Which of P, Q, G, T1 and T2 are needed: 8 electrons in 6 orbitals of thiozone

Thiozone (S₃, SMILES S=S=S, with its heavy atoms numbered from the left). It lies in the yz plane. Bond lengths in Å: S1–S2, S2–S3 1.93. We keep 8 electrons in 6 atom-centred combinations of RHF/cc-pVDZ orbitals, and freeze the other 40. They are 1 = sp(S2→S3), 2 = sp(S3→S2), 3 = px(S1), 4 = px(S2), 5 = px(S3), 6 = p(S3).

H = Σ h_pq E_pq + ½ Σ (pq|rs)(E_pq E_rs − δ_qr E_ps), where E_pq = a_p†a_q + b_p†b_q, and a and b annihilate up and down electrons. Our bounds are for this finite model, defined by these rounded integrals, with h_pq = h_qp, (pq|rs) = (qp|rs) = (rs|pq) and all others zero. All energies are in millihartree.
h11 = −3009, h22 = −3015, h33 = −1908, h44 = −2616, h55 = −2698, h66 = −2694, h12 = −492, h16 = −17, h26 = −10, h34 = −64, h35 = 5, h45 = −116
(11|11) = 609, (11|22) = 387, (11|33) = 241, (11|44) = 468, (11|55) = 303, (11|66) = 304, (22|22) = 560, (22|33) = 180, (22|44) = 291, (22|55) = 449, (22|66) = 443, (33|33) = 471, (33|44) = 253, (33|55) = 160, (33|66) = 166, (44|44) = 492, (44|55) = 253, (44|66) = 248, (55|55) = 471, (55|66) = 414, (66|66) = 458
(12|12) = 22, (13|13) = 2, (14|14) = 45, (15|15) = 4, (16|16) = 6, (23|23) = 1, (24|24) = 3, (25|25) = 40, (26|26) = 39, (34|34) = 5, (36|36) = 1, (45|45) = 5, (46|46) = 1, (56|56) = 25
(11|12) = 52, (11|16) = 3, (11|26) = 3, (11|34) = −6, (11|35) = −4, (11|45) = 13, (22|12) = 44, (22|16) = 2, (22|26) = −1, (22|34) = −5, (22|35) = 2, (22|45) = 13, (33|16) = 8, (33|26) = 8, (33|34) = 6, (33|35) = 3, (33|45) = −4, (44|12) = 19, (44|16) = 1, (44|26) = 2, (44|35) = −4, (55|12) = 18, (55|16) = 1, (55|26) = −3, (55|34) = −4, (55|35) = 3, (55|45) = 6, (66|12) = 18, (66|26) = −4, (66|34) = −3, (66|35) = 3, (66|45) = 5
(12|16) = 2, (12|26) = 1, (12|34) = −2, (12|35) = −1, (12|45) = 7, (13|14) = −5, (13|15) = −2, (13|24) = −1, (13|25) = −2, (14|15) = 9, (14|24) = 4, (14|25) = 13, (14|46) = 2, (15|24) = 3, (15|25) = 4, (16|26) = 4, (16|34) = 2, (24|25) = 7, (25|36) = 1, (26|34) = 2, (26|35) = 1, (34|45) = −2

We want the energy E of the lowest singlet to within 0.5. In which order should the standard conditions be added, and which make others redundant? The variational 2-RDM (two-electron reduced density matrix) lower bound, or bootstrap, is a semidefinite program. Its unknowns are the one- and two-body moments (expectation values), and it minimizes ⟨H⟩ under conditions that the true state meets. The moments that it finds, the minimizer, need not be those of any state. They can be taken real, and averaged over spin rotations and the changes of orbitals' signs that leave H unchanged. They obey the sum rules ⟨N⟩ = 8, ⟨E_pq N⟩ = 8⟨E_pq⟩ and ⟨S²⟩ = 0, with ⟨b_p†a_q S₊⟩ = 0 since S₊ = Σ a_p†b_p annihilates a singlet. The usual conditions are ⟨O†O⟩ ≥ 0 for every O that removes two electrons (the P condition), adds two (Q) or moves one (G), and each splits into a singlet and a triplet block by the spin of O. We start with P alone. We leave aside doublet T2, which is by far the largest block. At each step we try several further conditions, and keep the cheapest that meets the target, or else the cheapest that gains at least nine tenths as much as the best.

For orbital 1, say, α1 = a1†a1, β1 = b1†b1, α1′ = 1 − α1, n1 = E11, m1 = 2 − n1, q1 = n1 − 1, S1 is its spin, and z1 and s1 project on zero and single occupation. A configuration lists the number of electrons in each orbital. The upper bound comes from a trial state, here the lowest singlet eigenvector, at −13304.529. Its main configurations, with their weights rounded down, are 111212 21.4%, 112112 14.0%, 111122 12.8%, 021212 8.6%, 201122 8.5%, 201212 7.7%. Numbers are computed in floating point unless they are called proved. Proved bounds are rounded outwards. Unproved energies and gains can be off by 1 in their last digit, as we round them so that they add up. Working uses the printed numbers, an expectation value given without working uses the unrounded moments, and a 0 may be a small number rounded.

Step 1. P alone gives −16121.721, which leaves a gap of 2817.192. We show a few of the moments, rounded, in units of 10⁻³. We mostly pick ones that differ a lot from the trial state's, or that a test below depends on.
moment | meaning | trial state | minimizer
q3 | excess electrons in px(S1) | 336 | 2599
s3 | px(S1) singly occupied | 622 | 3599
q1q3 | excess electrons in sp(S2→S3) times excess electrons in px(S1) | 28 | 3669
q2q3 | excess electrons in sp(S3→S2) times excess electrons in px(S1) | −27 | 12028
S2·S3 | spin correlation of sp(S3→S2) and px(S1) | −5 | −1871
E21 | an electron from sp(S2→S3) to sp(S3→S2) | 978 | 1743
E43 | an electron from px(S1) to px(S2) | 603 | 1163
Against the trial state, the minimizer changes the terms of H that move no electrons by −1736.81. Among the others, it saves most on moving an electron from sp(S2→S3) to sp(S3→S2) (−965.12).

To find the numbered tests, we scan thousands of simple inequalities at the minimizer, and pick a few that it breaks, favouring short ones with a large estimated gain.

(1) This tests a diagonal element of Q on px(S1), with u = a3†b3†.
⟨u†u⟩ = ⟨α3′β3′⟩ = ⟨1 − α3 − β3 + α3β3⟩ = 1000 − 1799 − 1799 + 0 = −2598, which is impossible. The trial state gives 20.9.

(2) An odd number of electrons in sp(S2→S3), sp(S3→S2) and px(S1) leaves a net spin. With Y = q1 + q2 − q3 and T = S1 + S2 + S3, Y + 2Tz is odd, so its square is at least 1, and averaging over rotations gives 3Y² + 4T² ≥ 3.
⟨Y²⟩ = ⟨3 − s1 − s2 − s3 + 2 q1q2 − 2 q1q3 − 2 q2q3⟩ = 3000 − 1099 − 2834 − 3599 + 2(−2933) − 2(3669) − 2(12028) = −41792
⟨T²⟩ = ⟨¾ s1 + ¾ s2 + ¾ s3 + 2 S1·S2 + 2 S1·S3 + 2 S2·S3⟩ = ¾(1099) + ¾(2834) + ¾(3599) + 2(0) + 2(−789) + 2(−1871) = 329
⟨3Y² + 4T² − 3⟩ = 3(−41792) + 4(329) − 3000 = −127060, which is impossible. The trial state gives 16.

Erdahl's T1 condition is ⟨O†O + OO†⟩ ≥ 0 for any sum O of products of three annihilators. The three-body terms cancel. T2 is like T1, but for products of a creator followed by two annihilators. Doublet or quartet limits O to that spin.
A condition's cost is its number of Lagrange multipliers: one for an equation or inequality, and r(r + 1)/2 for each spin block with r rows, which makes 2034 for P, Q and G. Its least eigenvalue is that of its matrix at the current minimizer, in the moments' units, with a row for each distinct product of operators. Its gain is the rise in the bound when we add it and solve again.
condition | cost | least eigenvalue | gain
singlet Q | 231 | −2978 | 2070.762
triplet Q | 120 | −1000 | 1676.328
singlet G | 666 | −11934 | 2777.690
triplet G | 666 | −5967 | 2219.583
doublet T1 | 2485 | −2989 | 2226.726
quartet T1 | 210 | −1000 | 1389.591
quartet T2 | 4095 | −5967 | 2734.147
We keep singlet G, and the gap falls to 39.502.

Step 2.
moment | meaning | trial state | minimizer
q3 | excess electrons in px(S1) | 336 | 353
s3 | px(S1) singly occupied | 622 | 733
S3·S6 | spin correlation of px(S1) and p(S3) | 0 | −71
S5·S6 | spin correlation of px(S3) and p(S3) | 0 | −72
E56² | a pair from p(S3) to px(S3) | −3 | −270

(3) This tests the amplitude for moving an electron from px(S1) to px(S2) with the T2 operators u = b6†a3b3 and v = b6†a3b4, writing (u,v) for ⟨u†v + vu†⟩.
(u,u) = ⟨α3β3β6′ + α3′β3′β6⟩ = ⟨1 − α3 − β3 − β6′ + α3β3 + α3β6′ + β3β6′⟩ = 1000 − 676 − 676 − 48 + 310 + 8 + 55 = −27, which is already impossible
(v,v) = ⟨α3β4β6′ + α3′β4′β6⟩ = ⟨1 − α3 − β4 − β6′ + α3β4 + α3β6′ + β4β6′⟩ = 1000 − 676 − 679 − 48 + 524 + 8 + 28 = 157
(u,v) = ⟨−b4†b3 + b4†b3α3 + b4†b3β6′⟩ = −266 + 218 + 4 = −44
For O = 4u + v, (O,O) = 16(−27) + 157 + 8(−44) = −627, which is impossible. The trial state gives 61.

(4) This tests the amplitude for moving an electron from px(S1) to px(S2) with the Q operators u = a3†b3† and v = a3†b4†.
⟨u†u⟩ = ⟨α3′β3′⟩ = ⟨1 − α3 − β3 + α3β3⟩ = 1000 − 676 − 676 + 310 = −42, which is already impossible
⟨v†v⟩ = ⟨α3′β4′⟩ = ⟨1 − α3 − β4 + α3β4⟩ = 1000 − 676 − 679 + 524 = 169
⟨u†v⟩ = ⟨−b4†b3 + b4†b3α3⟩ = −266 + 218 = −48
For O = 3u + v, ⟨O†O⟩ = 9(−42) + 169 + 6(−48) = −497, which is impossible. The trial state gives 7.7.

condition | cost | least eigenvalue | gain
singlet Q | 231 | −240 | 34.071
triplet Q | 120 | −32 | 7.847
triplet G | 666 | −157 | 16.046
doublet T1 | 2485 | −239 | 26.396
quartet T1 | 210 | −26 | 2.099
quartet T2 | 4095 | −209 | 35.607
The last addition has cut the gain of quartet T1 from 1389.591 to 2.099. We keep singlet Q, and the gap falls to 5.431.

Step 3. The unit is now 10⁻⁴.
moment | meaning | trial state | minimizer
m6 | holes in p(S3) | 17 | 148
S1·S2 | spin correlation of sp(S2→S3) and sp(S3→S2) | −4116 | −4287
S1·S4 | spin correlation of sp(S2→S3) and px(S2) | 101 | 199
S3·S4 | spin correlation of px(S1) and px(S2) | −1829 | −2014
E26² | a pair from p(S3) to sp(S3→S2) | −267 | −616

(5) An odd number of electrons in px(S1), px(S2), px(S3) and p(S3) leaves a net spin. With Y = q3 + q4 + q5 − m6 and T = S3 + S4 + S5 + S6, Y + 2Tz is odd, so 3Y² + 4T² ≥ 3.
⟨Y²⟩ = ⟨3 + m6 − s3 − s4 − s5 + 2 z6 + 2 q3q4 + 2 q3q5 − 2 q3m6 + 2 q4q5 − 2 q4m6 − 2 q5m6⟩ = 9705
⟨T²⟩ = ⟨¾ s3 + ¾ s4 + ¾ s5 + ¾ s6 + 2 S3·S4 + 2 S3·S5 + 2 S3·S6 + 2 S4·S5 + 2 S4·S6 + 2 S5·S6⟩ = −72
⟨3Y² + 4T² − 3⟩ = 3(9705) + 4(−72) − 30000 = −1173, which is impossible. The trial state gives 83.

(6) This tests the amplitude for moving a pair from p(S3) to sp(S3→S2) with the T2 operators u = a6†a1a2 and v = b2†a1b6.
(u,u) = ⟨α1α2α6′ + α1′α2′α6⟩ = ⟨1 − α1 − α2 − α6′ + α1α2 + α1α6′ + α2α6′⟩ = 10000 − 5471 − 4631 − 74 + 53 + 52 + 40 = −31, which is already impossible
(v,v) = ⟨α1β2′β6 + α1′β2β6′⟩ = ⟨α1 − α1β2 − α1β6′ + β2β6′⟩ = 5471 − 2911 − 56 + 40 = 2544
(u,v) = ⟨a2†b2†b6a6⟩ = −308
For O = 10u + v, (O,O) = 100(−31) + 2544 + 20(−308) = −6716, which is impossible. The trial state gives 1091.

condition | cost | least eigenvalue | gain
triplet Q | 120 | −73 | 3.222
triplet G | 666 | −84 | 1.420
doublet T1 | 2485 | −95 | 2.812
quartet T1 | 210 | −26 | 0.072
quartet T2 | 4095 | −130 | 5.021
We keep quartet T2, and the gap falls to 0.410.

That meets the target. Have later blocks made earlier ones redundant? We try without each, as long as one of P, Q and G stays whole to keep the moments bounded.
without | cost saved | gap
singlet G | 666 | 11.150
singlet Q | 231 | 3.895
quartet T2 | 4095 | 5.431
The target needs each of these.

T2′ extends T2 by letting each of its two squares add its own single annihilators, on any of the same orbitals, to O.
We are left with singlet P, triplet P, singlet G, singlet Q and quartet T2, which cost 5343 and leave 0.410. For comparison, P, Q and G leave 1.627, and all nine blocks leave 0.357. Adding all of T2′ to those, at a cost of 30201, would leave 0.047.

For the conditions that we kept, the Lagrange multipliers write H as a constant plus terms with nonnegative expectation values (a sum-of-squares certificate, too long to print). Rounding them and the trial state, checking in exact arithmetic and rounding the result outwards proves −13304.940 ≤ E ≤ −13304.529.
Evaluating the certificate in the trial state shows where the remaining gap is, rounded so as to add up: 0.021 in singlet P, 0.189 in singlet G, 0.046 in singlet Q and 0.154 in quartet T2. The other condition has under 0.001.